Bounds from concavity in the spinless t–V model on the two-leg ladder at n = 1/2

Spinless fermions move on an infinite one-dimensional lattice with sites A and B in each cell. Each cell's bonds, with the far end's cell offset in brackets, are of two types:
  α (legs): A–A(1), B–B(1)
  β (rungs): A–B
Each site has three bonds.

  H = Σ_bonds [−t T_ij + V q_i q_j],

with T_ij = c†_i c_j + h.c. and q_i = n_i − ½. Here t = 1 and V = 1. There are n = 1/2 fermions per site, or 1 per cell, and e is the ground-state energy per site. What do energy bounds at other values of V prove about w = ⟨∂H/∂V⟩ per site, in any ground state at V = 1?

Bounds on e and w are rounded outwards (lower ones down, upper ones up). Gaps come from the printed numbers.

Here w = ⟨q_i q_j on α bonds⟩ + 0.5⟨q_i q_j on β bonds⟩, averaged over equivalent terms. The ground state at V = 1 is a trial state at any other V, so e(V) ≤ e(1) + (V − 1)w. A lower bound at a larger V therefore limits w from below, and one at a smaller V from above.

Lower bounds come from Anderson's argument. In a symmetry-averaged state equivalent terms have equal means, so one cell of H has the same mean as any cluster operator h with the same total coefficient for each type of term. That mean is at least the lowest level of h over all particle numbers. All sites are equivalent. The coefficients are optimized on the sites A0 B0 A1 B1 A2 B2, and then on A0 B0 A1 B1 A2 B2 A3 B3 A4 B4 A5 B5 A6, in 6 s a point. Sites are named by position, so B1 is site B of cell 1. Upper bounds are from matrix-product states of bond dimension up to 56. The gap between the two is given relative to the energy that the upper bound gains over uncorrelated sites, filled at random. These have energy 0.

At V = 1, with sites numbered from 1 as listed, the coefficients on six sites round to
  h = −2(T_13 + T_24 + T_35 + T_46)/4 − 0.35(T_12 + T_56)/2 − 0.65 T_34 + 2(q_1 q_3 + q_2 q_4 + q_3 q_5 + q_4 q_6)/4 − 0.11(q_1 q_2 + q_5 q_6)/2 + 1.11 q_3 q_4.
With 0, 1, 2, … fermions the lowest levels are about 0.75, −1.26, −1.79, −1.961, −1.79, −1.26, 0.75. The proved minimum gives e ≥ −1.9607/2 ≥ −0.9804.

At V = 2, the coefficients on six sites round to
  h = −2(T_13 + T_24 + T_35 + T_46)/4 − 0.37(T_12 + T_56)/2 − 0.63 T_34 + 4(q_1 q_3 + q_2 q_4 + q_3 q_5 + q_4 q_6)/4 − 0.47(q_1 q_2 + q_5 q_6)/2 + 2.47 q_3 q_4.
The levels are about 1.50, −1.57, −2.17, −2.361, −2.17, −1.57, 1.50. The proved minimum gives e ≥ −2.3609/2 ≥ −1.1805.

The table's other lower bounds, including all those on 13 sites, come from separate certificates that are not shown. Unless stated otherwise, what follows uses the better lower bound in each row.
V | lower bound, 6 sites | lower bound, 13 sites | upper bound | gap
0 | −0.8334 | −0.7395 | – | –
0.25 | −0.8659 | −0.7651 | – | –
0.5 | −0.9010 | −0.7939 | −0.7690 | 3.2%
0.75 | −0.9391 | −0.8264 | – | –
1 | −0.9804 | −0.8632 | −0.8384 | 3.0%
1.5 | −1.0732 | −0.9531 | – | –
2 | −1.1805 | −1.0676 | −1.0581 | 0.90%
3 | −1.4359 | −1.3528 | – | –
4 | −1.7339 | −1.6769 | – | –

The chords from V = 1 are:
  to 0: w ≤ (−0.8384 + 0.7395) ≤ −0.098
  to 0.25: w ≤ (−0.8384 + 0.7651)/0.75 ≤ −0.097
  to 0.5: w ≤ (−0.8384 + 0.7939)/0.5 ≤ −0.089
  to 0.75: w ≤ (−0.8384 + 0.8264)/0.25 ≤ −0.048
  to 1.5: w ≥ (−0.9531 + 0.8384)/0.5 ≥ −0.230
  to 2: w ≥ (−1.0676 + 0.8384) ≥ −0.230
  to 3: w ≥ (−1.3528 + 0.8384)/2 ≥ −0.258
  to 4: w ≥ (−1.6769 + 0.8384)/3 ≥ −0.280
So −0.230 ≤ w ≤ −0.098, from V = 2 and 0. The trial state has −0.165 (uncertified). With six sites the range is −0.299 to −0.005. The short chord to 0.75 is not the best, and over so small a step the gap 0.0248 amounts to 0.099 in w.

At V = 0.5 the best chords go to 1.5 and 0: w ≥ (−0.9531 + 0.7690) ≥ −0.185 and w ≤ (−0.7690 + 0.7395)/0.5 ≤ −0.059, against −0.118 in the trial state.
At V = 2 the best chords go to 3 and 1.5: w ≥ (−1.3528 + 1.0581) ≥ −0.295 and w ≤ (−1.0581 + 0.9531)/0.5 ≤ −0.210, against −0.265 in the trial state.
Thus w falls by at least 0.025 from V = 0.5 to 2. Concavity also fills in the table: e(1.25) is at least the average of −0.8632 and −0.9531, so at least −0.9082, and at most −0.8384 + 0.25 × (−0.098) ≤ −0.8629.